A moment bootstrap for the Hubbard model on a chain with four-rings and five sites per cell at n = 1

Spin-½ electrons move on an infinite one-dimensional lattice with sites A, B, C, D and E in each cell. Each cell's bonds, with the far end's cell offset in brackets, are of two types:
  α: A–B, B–C, A–B(1), C–B(1)
  β: A–D, C–E
Coordination numbers are 3 for A and C, 4 for B, and 1 for D and E.

  H = −Σ_bonds t T_ij + Σ_sites (U/2) q_i²,

with T_ij = Σ_σ (c†_iσ c_jσ + h.c.) and q_i = n_i − 1. Here t = 1 and U = 10. There is n = 1 electron per site, and e is the ground-state energy per site. Which families of operators raise the lower bound on e most?

Bounds on e are rounded outwards (lower ones down, upper ones up). Gaps and percentages come from the rounded bounds.

For any operators O_a, the matrix ⟨O_a† O_b⟩ is positive semidefinite. The expectation values (moments) of a ground state averaged over the symmetries of H, particle–hole included, obey this. So the least energy of all symmetric moments that do, and that have the given density, is a lower bound, which a sum of squares certifies. Sites are named by position, so B1 is site B of cell 1. The equations of motion
  [c↑(A0), H] = 10(n↓(A0) − ½) c↑(A0) − [c↑(B0) + c↑(D0) + c↑(B1)],
  [c↑(B1), H] = −[c↑(A0) + c↑(C0) + c↑(A1) + c↑(C1)] + 10(n↓(B1) − ½) c↑(B1),
  [c↑(D0), H] = −c↑(A0) + 10(n↓(D0) − ½) c↑(D0)
suggest which O to try.

Positive density matrices on single bonds, kept throughout, give e ≥ −0.9663. At that optimum the amplitudes g = ⟨c†_i↑ c_j↑⟩ around site B have Σg² = 4 × 0.3514² ≈ 0.494, above Pauli's limit ⟨n↑⟩(1 − ⟨n↑⟩) = 0.500 × 0.500 ≈ 0.250. Operators are taken from windows: those of radius 0 to 2, counted in bonds, around the sites A0 B0 hold 2, 7 and 13 sites. Taking as O every c_i and c†_i in the largest window gives −0.8362. That optimum has Σg² = 4 × 0.2357² ≈ 0.222. The site is empty, spin up, spin down or doubly occupied with probabilities 0.030, 0.470, 0.470 and 0.030, for which Cauchy–Schwarz allows 0.470(√0.030 + √0.030)² ≈ 0.056, so no state has these moments. Adding b_iσ = (2n_i,−σ − 1)c_iσ gives −0.4089. With windows of radius 0, 1 and 2 this bound is −0.9663, −0.4195 and −0.4089.

Upper bounds come from trial states. Uncorrelated sites, filled at random so as to minimize just the on-site terms, have energy 0. A Hartree–Fock state (local spins up to 0.49, a net spin of 0.10 per site) gives e ≤ −0.2338. Matrix-product states of bond dimension 16, 40 and 100 give e ≤ −0.2830, −0.2892 and −0.2894, the last with Sᶻ = 1/2 per cell. A gap is the distance from a lower bound to −0.2894, relative to the energy 0.2894 gained over the uncorrelated sites.

Each round now tries every remaining family and keeps the best. One-site operators fill the window of radius 2, and the others that of radius 1, which has 7 bonds. Here a pair i, j is a bond; a triple i, j, k is any three connected sites; l is two bonds from i; S is the spin. Adjoints and all spin components are included. The 3-site ρ is the density matrix of the sites A0 B0 C0, A0 B0 D0, A0 B0 B1, A0 A1 B1 and A0 B1 C1. A ground state also has ⟨[H, O]⟩ = 0, which is tried for number-conserving O of low degree whose equation needs no new moments. Each entry is the rise of the rounded lower bound, in percent of the distance 0.1195 from −0.4089 to the upper bound, and 0 stands for anything under 0.05.
family | new moments at first | round 1 | round 2 | round 3 | round 4 | round 5 | round 6
{n_i, n_i², S_i, c†_i c_j} | 119 | 1.3 | 0 | 0 | 0 | 0 | 0
{c_i c_i, c_i c_j} | 41 | 0 | 0 | 0 | 0 | 0 | 0
q_i c_j | 69 | 13.6 | 0.8 | 0.3 | 0.2 | 0.3 | 0.3
S_i c_j | 80 | 65.9 | kept | kept | kept | kept | kept
c†_i c_j c_j | 68 | 3.6 | 0.9 | 0.2 | 0.2 | 0.3 | 0.4
S_i b_j | 80 | 47.7 | 10.5 | kept | kept | kept | kept
q_i b_j | 69 | 12.9 | 0.2 | 0.2 | 0.1 | 0.2 | 0.3
c†_i c_j c_k | 631 | 12.8 | 6.9 | 3.9 | 1.0 | 0.5 | 0.7
c_i c_j c_k | 132 | 0 | 0 | 0 | 0 | 0 | 0
S_i c_l | 181 | 13.6 | 9.0 | 6.3 | kept | kept | kept
3-site ρ | 142 | 5.3 | 4.9 | 5.4 | 1.2 | kept | kept
⟨[H, O]⟩ = 0 | 0 | 0.2 | 0.1 | 0.4 | 0.8 | 0.8 | kept
Most of what S_i b_j offered in round 1 is also supplied by S_i c_j. Most of what q_i c_j offered in round 1 is also supplied by S_i c_j.

In the ladder each row adds to those above it. The last columns are some uncertified means at one optimum. Sums and limits use their unrounded values.
added | moments | largest matrix | seconds for this solve alone | lower bound | gap | q_i² on A and C | q_i² on D and E | T_ij on α | T_ij on β | S_i·S_j on α | Σg² | its Cauchy–Schwarz limit
bonds only | 15 | 4 | <0.1 | −0.9663 | 234% | 0.144 | 0.128 | 1.405 | 1.329 | −0.642 | 0.494 | 0.123
c_i | 22 | 13 | <0.1 | −0.8362 | 189% | 0.059 | 0.059 | 0.943 | 0.943 | −0.706 | 0.222 | 0.056
b_i | 43 | 26 | <0.1 | −0.4089 | 41% | 0.078 | 0.031 | 0.561 | 0.676 | −0.468 | 0.079 | 0.084
S_i c_j | 123 | 40 | <0.1 | −0.3301 | 14% | 0.075 | 0.031 | 0.490 | 0.602 | −0.295 | 0.060 | 0.082
S_i b_j | 239 | 54 | <0.1 | −0.3176 | 9.7% | 0.074 | 0.030 | 0.475 | 0.586 | −0.319 | 0.056 | 0.082
S_i c_l | 517 | 72 | 0.2 | −0.3101 | 7.2% | 0.073 | 0.029 | 0.463 | 0.578 | −0.304 | 0.053 | 0.080
3-site ρ | 609 | 72 | 0.3 | −0.3087 | 6.7% | 0.072 | 0.029 | 0.459 | 0.578 | −0.307 | 0.053 | 0.079
⟨[H, O]⟩ = 0 | 609 | 72 | 0.3 | −0.3078 | 6.4% | 0.070 | 0.028 | 0.452 | 0.570 | −0.309 | 0.051 | 0.077
c†_i c_j c_k | 1514 | 138 | 2 | −0.3070 | 6.1% | 0.070 | 0.028 | 0.450 | 0.570 | −0.309 | 0.051 | 0.077
all the others at once | 2176 | 180 | 8 | −0.3058 | 5.7% | 0.070 | 0.028 | 0.450 | 0.567 | −0.311 | 0.051 | 0.078
A spin with four neighbours has Σ_j S_i·S_j ≥ −1.5. In the row 'b_i', site B holds a spin with probability 0.907, which allows −1.361, yet the sum is −1.873. The later rows respect this to 0.01 at that site.

From the bound −0.3070 after round 6, leaving out c_i costs 0.0289; b_i costs 0.0287; S_i c_j costs 0.0119; S_i b_j costs 0.0082; S_i c_l costs 0.0028; ⟨[H, O]⟩ = 0 costs 0.0011; c†_i c_j c_k costs 0.0008; 3-site ρ costs 0.0006.

The gap 0.0164 of the best bound splits among the terms of H by the difference of their uncertified means:
term | coefficient per site | mean in the bound | in the best trial state | part of the gap
q_i² on A and C | 2 | 0.0700 | 0.0656 | −0.0088
q_i² on B | 1 | 0.0847 | 0.0734 | −0.0113
q_i² on D and E | 2 | 0.0283 | 0.0299 | 0.0032
T_ij on α bonds | −0.8 | 0.4504 | 0.3930 | 0.0459
T_ij on β bonds | −0.4 | 0.5667 | 0.5981 | −0.0126

Result: −0.3058 ≤ e ≤ −0.2894, a gap of 5.7%. The best mean-field energy found, −0.2338, is too high by 0.0556 to 0.0720.